Spectral gap of a quantum graph with 13 vertices and 20 wires

The wires are AH, BE, JK of length 1; DF, IL, KL of length 2; BC, CD, CF, DG, EH, EM, FI, GJ of length 3; AB, AF, BI, CK, GL, HJ of length 4. The Hamiltonian is −d²/dx², with ψ continuous and outgoing slopes that add up to zero at each vertex, so λ₁ = 0. Bound the gap λ₂. Does an extra wire raise it or lower it?

Bounds are rounded outwards (lower ones down, upper ones up). Percentages and ratios come from the printed bounds.

Cutting EM disconnects the graph, so rearrangement compares it only with an interval of the same length 57 (Nicaise): λ₂ ≥ π²/3249 ≥ 0.00303.

From above, take ψ linear on each wire, with A = 5, B = 6, C = −1, D = −4, E = 8, F = −1, G = −7, H = 5, I = −2, J = −4, K = −5, L = −5, M = 12.

wire | ℓ | ∫ψ′² | ∫ψ | ∫ψ²
AB | 4 | 1/4 | 22 | 364/3
AF | 4 | 9 | 8 | 28
AH | 1 | 0 | 5 | 25
BC | 3 | 49/3 | 15/2 | 31
BE | 1 | 4 | 7 | 148/3
BI | 4 | 16 | 8 | 112/3
CD | 3 | 3 | −15/2 | 21
CF | 3 | 0 | −3 | 3
CK | 4 | 4 | −12 | 124/3
DF | 2 | 9/2 | −5 | 14
DG | 3 | 3 | −33/2 | 93
EH | 3 | 3 | 39/2 | 129
EM | 3 | 16/3 | 30 | 304
FI | 3 | 1/3 | −9/2 | 7
GJ | 3 | 3 | −33/2 | 93
GL | 4 | 1 | −24 | 436/3
HJ | 4 | 81/4 | 2 | 28
IL | 2 | 9/2 | −7 | 26
JK | 1 | 1 | −9/2 | 61/3
KL | 2 | 0 | −10 | 50
all | 57 | 197/2 | −3/2 | 1267

With its mean removed, λ₂ ≤ (197/2)/(1267 − (−3/2)²/57) = 7486/96289 ≤ 0.07775.

On all such functions, ∫ψ′² − 0.075∫ψ² has the diagonal (1.275, 1.533, 0.925, 0.9667, 1.492, 1.117, 0.6667, 1.383, 0.8583, 1.383, 1.575, 1.05, 0.2583) and the off-diagonals −1.0125 for ℓ = 1, −0.525 for ℓ = 2, −0.3708 for ℓ = 3 and −0.3 for ℓ = 4. Of its pivots 1.28, 1.46, 0.831, 0.801, 0.695, 0.148, −0.308, 3.41, 1.26, 1.24, 0.937, 0.635, 0.015, one is negative, so these functions' gap exceeds 0.075. The rest of a general ψ vanishes at the vertices, adds its energy without a cross term, and costs at least π²/16. By Cauchy–Schwarz, 1/λ₂ ≤ 1/0.075 + 16/π², so λ₂ ≥ 0.06686. Dividing the wires into equal elements, the same two arguments give:

length | nodes | lower | upper | width/upper | time
1 | 50 | 0.07216 | 0.07270 | 0.74% | 3 ms
1/2 | 107 | 0.07223 | 0.07238 | 0.21% | 8 ms
1/4 | 221 | 0.072257 | 0.072291 | 0.047% | 40 ms
1/8 | 449 | 0.0722616 | 0.0722701 | 0.012% | 0.2 s

On a wire of length ℓ, a solution of energy k² is fixed by its end values, which allows an exact count. The number of levels below k² is Σ⌊kℓ/π⌋ plus the number of negative Gaussian pivots of the vertex matrix with diagonal Σ cot kℓ and off-diagonals −1/sin kℓ.

Here every kℓ is below π, so only the pivots count.

k | pivots, A to M | count
0.26881 | 4.71, 5.40, 3.06, 2.97, 2.55, 0.436, −2.09, 9.46, 4.56, 4.57, 3.41, 2.22, 0.00016 | 1
0.26882 | 4.71, 5.40, 3.06, 2.97, 2.55, 0.435, −2.10, 9.45, 4.56, 4.57, 3.41, 2.22, −3.7×10⁻⁵ | 2

The count alone gives 0.0722588 ≤ λ₂ ≤ 0.0722642, and its lower bound is 24 times the first one. The elements' best lower bound is sharper, so in all 0.0722616 ≤ λ₂ ≤ 0.0722642.

An extra wire adds both a connection and some length. The same count is repeated for four of the 78 pairs of vertices, starting where the trial ψ differs most.

added | ℓ | trial ψ at its vertices | new λ₂ ≥ | new λ₂ ≤ | change of midpoint
GM | 1 | −7, 12 | 0.11217 | 0.11218 | +55%
GM | 3 | −7, 12 | 0.10235 | 0.10236 | +42%
GM | 8 | −7, 12 | 0.067115 | 0.067116 | −7.1%
EI | 1 | 8, −2 | 0.090379 | 0.090380 | +25%
EI | 3 | 8, −2 | 0.081402 | 0.081403 | +13%
EI | 8 | 8, −2 | 0.067326 | 0.067327 | −6.8%
FH | 1 | −1, 5 | 0.079343 | 0.079344 | +9.8%
FH | 3 | −1, 5 | 0.076423 | 0.076424 | +5.8%
FH | 8 | −1, 5 | 0.071027 | 0.071028 | −1.7%
AB | 1 | 5, 6 | 0.070812 | 0.070814 | −2.0%
AB | 3 | 5, 6 | 0.067696 | 0.067697 | −6.3%
AB | 8 | 5, 6 | 0.057893 | 0.057894 | −20%

Among these, the largest rise is 55%, for GM of length 1, and the largest fall is 20%, for AB of length 8.